The magnetization curve of the spin-½ Heisenberg chain of linked isosceles triangles

Each cell n ∈ ℤ has spins aₙ, bₙ and cₙ of length ½ (ħ = 1), and

H = H₀ − h Sᶻ_total, with H₀ = Σₙ [aₙ·bₙ + bₙ·cₙ + 1.5 aₙ·cₙ + 0.5 cₙ·aₙ₊₁].

Bound M, the ground state's Sᶻ per cell, for h ≥ 0.

Bounds on energies, M and h are rounded outwards (lower ones down, upper ones up). Widths come from the printed bounds.

Let e(h) be the ground-state energy per cell. At h = 1.6, the translates of

K = 0.485 a₁·b₁ + 0.515 a₂·b₂ + 0.515 b₁·c₁ + 0.485 b₂·c₂ + 0.75 a₁·c₁ + 0.75 a₂·c₂ + 0.5 c₁·a₂ − 0.795 aᶻ₁ − 0.805 aᶻ₂ − 0.8 bᶻ₁ − 0.8 bᶻ₂ − 0.805 cᶻ₁ − 0.795 cᶻ₂

add up to H. The lowest sectors of K begin at −1.192 for total Sᶻ = 0 (20 states), −1.966 for 1 (15), −1.945 for 2 (6) and −1.4 for 3 (1). So e(1.6) ≥ −1.966.

Below, L ≤ e comes in the same way from clusters of up to ten spins, with the best added operator that cancels between translates. These are separate certificates, which are not printed, and L(1.6) = −1.94451 improves on the bound from K. A matrix-product state with ⟨H₀⟩ ≤ ε and magnetization m (both rounded safely) gives e ≤ U = ε − hm, rounded up. Reversing all spins shows that M ≥ 0 for h > 0. A ground state at h is a trial state at h′, so (h′ − h)M ≤ U(h) − L(h′), and the best h′ on each side gives the last column. A cluster certificate proves M = 1.5 for h > 2.501.

h | ε | m | U | L | proved M
0 | −1.1501 | 0.0004 | −1.1501 | −1.1519 | within ±0.48
0.2 | −1.14406 | 0.5 | −1.24406 | −1.24452 | 0.460 to 0.501
0.4 | −1.14406 | 0.5 | −1.34406 | −1.34452 | 0.4977 to 0.5004
0.6 | −1.14406 | 0.5 | −1.44406 | −1.44451 | 0.4988 to 0.5005
0.8 | −1.14406 | 0.5 | −1.54406 | −1.54451 | 0.4992 to 0.5006
1 | −1.14406 | 0.5 | −1.64406 | −1.64451 | 0.4994 to 0.5008
1.2 | −1.14406 | 0.5 | −1.74406 | −1.74451 | 0.4995 to 0.5012
1.4 | −1.14406 | 0.5 | −1.84406 | −1.84451 | 0.4996 to 0.5023
1.6 | −1.14406 | 0.5 | −1.94406 | −1.94451 | 0.49 to 0.66
1.8 | −0.7787 | 0.7141 | −2.064 | −2.075 | 0.59 to 0.84
2 | −0.521 | 0.8499 | −2.2208 | −2.232 | 0.72 to 0.99
2.2 | −0.2244 | 0.9909 | −2.4043 | −2.417 | 0.86 to 1.13
2.4 | 0.2391 | 1.1916 | −2.6207 | −2.6287 | 1.01 to 1.40
2.6 | 1 | 1.5 | −2.9 | −2.9 | 1.5

The trial energy −1.14406 − 0.5h exceeds L(0.2) by at most 0.00046 and L(1.6) by at most 0.00045, so 0.5 − 0.00046/(h − 0.2) ≤ M ≤ 0.5 + 0.00045/(1.6 − h) in between. For 0.55 ≤ h ≤ 1.25, this keeps M within 0.4986 to 0.5013, where 1/2 is 1/3 of saturation. The trial state at h = 0.2 has, averaged over n, ⟨aᶻₙ⟩ = 0.001, ⟨bᶻₙ⟩ = 0.499, ⟨cᶻₙ⟩ = 0.001, ⟨aₙ·bₙ⟩ = −0.003, ⟨bₙ·cₙ⟩ = −0.003, ⟨aₙ·cₙ⟩ = −0.732 and ⟨cₙ·aₙ₊₁⟩ = −0.081.

At h = 1, the rows 0.2 and 1.6 give (−1.24452 + 1.64406)/0.8 ≤ M ≤ (−1.64406 + 1.94451)/0.6. That interval depends on the cluster (a run of sites in the order a₁, b₁, c₁, a₂, …) as follows.

best of up to three clusters of each length, by the sum of both L | L(0.2) | L(1.6) | M(1) | width, as a part of saturation | time
a₁…a₂ | −1.287 | −2.042 | 0.44 to 0.67 | 15% | 0.07 s
c₁…a₃ | −1.276 | −1.996 | 0.46 to 0.59 | 8.7% | 0.09 s
a₁…c₂ | −1.266 | −1.966 | 0.472 to 0.537 | 4.3% | 0.1 s
a₁…a₃ | −1.2478 | −1.9473 | 0.495 to 0.506 | 0.73% | 0.3 s
a₁…b₃ | −1.2467 | −1.9469 | 0.4967 to 0.5048 | 0.54% | 0.5 s
a₁…c₃ | −1.2467 | −1.9467 | 0.4967 to 0.5044 | 0.51% | 1 s
first table (up to 10 spins) | −1.24452 | −1.94451 | 0.4994 to 0.5008 | 0.093% | 12 s

The rounded table can't prove an exactly flat plateau, but it limits how wide one can be. A state of magnetization M has ⟨H₀⟩ ≥ L + hM for every row of the first table. To be a ground state it must lie at or below every trial energy, which is possible only between the fields listed here for chosen values of M.

M | ⟨H₀⟩ ≥ | lowest h | highest h
0 | −1.1519 | 0 | (−1.14406 + 1.1519)/0.5 ≤ 0.02
1/2 | −1.14451 | (−1.14451 + 1.1501)/(0.5 − 0.0004) ≥ 0.01 | (−0.7787 + 1.14451)/(0.7141 − 0.5) ≤ 1.71
1 | −0.217 | (−0.217 + 0.521)/(1 − 0.8499) ≥ 2.02 | (0.2391 + 0.217)/(1.1916 − 1) ≤ 2.39